The best shape of cluster for the t–J–V model on the NbO net at n = 5/6

Spin-½ electrons move on an infinite three-dimensional lattice with sites A, B and C in each cell, and the operators c are projected so that no site is doubly occupied. Each cell's bonds, with the far end's cell offset in brackets, are B–A(1,0,0), C–A(1,0,0), A–B(0,1,0), C–B(0,1,0), A–C(0,0,1), B–C(0,0,1). Each site has four bonds.

  H = Σ_bonds [−t T_ij + V n_i n_j + J(S_i·S_j − (1/4) n_i n_j)],

with T_ij = Σ_σ (c†_iσ c_jσ + h.c.), n_i = n_i↑ + n_i↓ and S_i the spin at i. Here t = 1, V = 0.5 and J = 0.4. There are n = 5/6 electrons per site, or 5/2 per cell, and e is the ground-state energy per site.

Which of these clusters of six sites gives the highest lower bound on e? Sites are named by position, so B100 is site B of cell (1,0,0).
  (a) A000 B000 C001 B010 C011 A100
  (b) A000 B000 C000 C001 B010 B011
  (c) A000 B000 C001 B010 B011 A100
  (d) A000 B000 A001 C001 B011 A101
  (e) A000 A001 C001 B011 A101 A111
  (f) A000 B000 C000 C001 B010 A100

Bounds are rounded outwards (lower ones down, upper ones up). Gaps come from the printed numbers.

Averaging a ground state over the lattice's symmetries keeps its energy and gives equivalent terms equal means. All sites are equivalent. So if a cluster operator h has the same total coefficient, for each type of term, as one cell of H − μ Σ n_i, then 3e − 2.5μ = ⟨h⟩, which is at least the lowest level λ of h over all sectors of particle number and Sᶻ. Each bound has its own best μ, and a cluster's means refer to a mixture of the lowest states of h with the right density. A cell has six bonds, so with the sites numbered as listed, equal weights are:
cluster | bonds | shape | weight of a bond | of a site
(a) | 13 14 23 26 45 | path | 6/5 | 1/2
(b) | 14 15 24 35 46 | tree | 6/5 | 1/2
(c) | 13 14 23 26 35 | tree | 6/5 | 1/2
(d) | 14 24 35 45 46 | tree | 6/5 | 1/2
(e) | 13 24 34 35 46 | tree | 6/5 | 1/2
(f) | 14 15 24 26 35 36 | 6-ring | 1 | 1/2

Upper bounds come from trial states. Uncorrelated sites, filled at random, have energy 5/9. A Fermi sea with one fixed spin direction on each site in a doubled cell (a net spin of 0.08 per site, densities that differ by up to 0.57 on equivalent sites) gives e ≤ 0.1348. Separate rods holding 13/18 of the bonds, in matrix-product states of bond dimension 120, give e ≤ 0.0246. A gap is the distance from a lower bound to 0.0246, relative to the energy 5/9 − 0.0246 ≈ 0.5310 gained over the uncorrelated sites.

Each bound is at its best μ. N lists the particle numbers in one optimal mixture, with uncertified probabilities.
cluster | equal weights | optimized weights | gap | N | seconds
(a) | −0.4722 | −0.3849 | 77% | 5 | <0.1
(b) | −0.5083 | −0.3200 | 65% | 5 | 0.2
(c) | −0.5484 | −0.3162 | 64% | 5 | 0.1
(d) | −0.6004 | −0.2638 | 54% | 5 | 0.2
(e) | −0.5239 | −0.3006 | 61% | 5 | <0.1
(f) | −0.3231 | −0.3231 | 65% | 5 | <0.1

Cluster (d) is best after optimization, while with equal weights (f) is best. More bonds do not settle it: (f) has 6, against 5 in (d). Reweighting helps (d) most, by 0.3366.

The weights of (a), at μ = 4.66, round to
  h = −1.29 T_13 − 3.48(T_14 + T_23)/2 − 1.23(T_26 + T_45)/2 + 0.73 S_1·S_3 + 1.12(S_1·S_4 + S_2·S_3)/2 + 0.55(S_2·S_6 + S_4·S_5)/2 + 0.52 n_1 n_3 − 0.03(n_1 n_4 + n_2 n_3)/2 + 1.91(n_2 n_6 + n_4 n_5)/2 − 5.68(n_1 + n_3)/2 − 5.61(n_2 + n_4)/2 − 2.69(n_5 + n_6)/2.
With 0, 1, 2, … electrons the lowest levels are about 0.00, −5.36, −9.51, −11.60, −12.61, −12.805, −12.71. The proved minimum gives e ≥ [−12.8047 + 4.66 × 2.5]/3 = −0.3849.

The weights of (e), at μ = 4.41, round to
  h = −4.45(T_13 + T_24 + T_35 + T_46)/4 − 1.55 T_34 + 1.5(S_1·S_3 + S_2·S_4 + S_3·S_5 + S_4·S_6)/4 + 0.9 S_3·S_4 + 3.82(n_1 n_3 + n_2 n_4 + n_3 n_5 + n_4 n_6)/4 − 1.42 n_3 n_4 − 6.67(n_1 + n_2 + n_5 + n_6)/4 − 6.56(n_3 + n_4)/2.
The levels are about 0.00, −5.48, −9.96, −10.86, −11.86, −11.927, −11.83. The proved minimum gives e ≥ [−11.9269 + 4.41 × 2.5]/3 ≥ −0.3007. A separate certificate, not shown, has less rounded coefficients, and its own minimum over all particle numbers gives −0.3006.

For (d), at μ = 4.24, h is the sum over rows of the coefficient times the average of the operators.
operators | equal share | mean at equal shares (uncertified) | optimized coefficient, rounded
T_ij, total −6:
  T_14, T_24, T_46 | 3/5 | 0.46 | −3.09
  T_35 | 1/5 | 0.08 | −1.1
  T_45 | 1/5 | 0.52 | −1.81
S_i·S_j, total 2.4:
  S_1·S_4, S_2·S_4, S_4·S_6 | 3/5 | −0.06 | 1.81
  S_3·S_5 | 1/5 | −0.64 | 0.03
  S_4·S_5 | 1/5 | −0.03 | 0.56
n_i n_j, total 2.4:
  n_1 n_4, n_2 n_4, n_4 n_6 | 3/5 | 0.31 | 1.17
  n_3 n_5 | 1/5 | 0.87 | 1.22
  n_4 n_5 | 1/5 | 0.29 | 0.01
n_i, total −12.72:
  n_1, n_2, n_6 | 1/2 | 0.91 | −2.34
  n_3 | 1/6 | 0.98 | −1.9
  n_4 | 1/6 | 0.40 | −4.96
  n_5 | 1/6 | 0.88 | −3.52
The levels are about 0.00, −6.64, −10.16, −10.99, −11.24, −11.394, −11.22. The proved minimum gives e ≥ [−11.3944 + 4.24 × 2.5]/3 = −0.2648. A separate certificate with less rounded coefficients gives −0.2638. Equal weights let ⟨S_4·S_5⟩ exceed ⟨S_3·S_5⟩ by 0.61, and the optimum brings both to about −0.17.

The gap 0.2884 of (d) splits among the terms of H by the difference of their uncertified means:
term | coefficient per site | mean in the bound | in the best trial state | part of the gap
T_ij | −2 | 0.329 | 0.202 | 0.254
S_i·S_j | 0.8 | −0.174 | −0.144 | 0.024
n_i n_j | 0.8 | 0.667 | 0.679 | 0.010

Two shapes can share H, each adding its own λ. Pairing (d) with (a), (b), (c), (e) or (f) gains nothing at this precision.

Result: −0.2638 ≤ e ≤ 0.0246, a gap of 54%. The lower bound comes from the separate certificate for cluster (d). The best mean-field energy found, 0.1348, is too high by 0.1102 to 0.3986.

With J and V tripled, the optimized bounds become (a) 0.1684, (b) 0.3097, (c) 0.3095, (d) 0.4722, (e) 0.3454 and (f) 0.3141, so the lead is unchanged.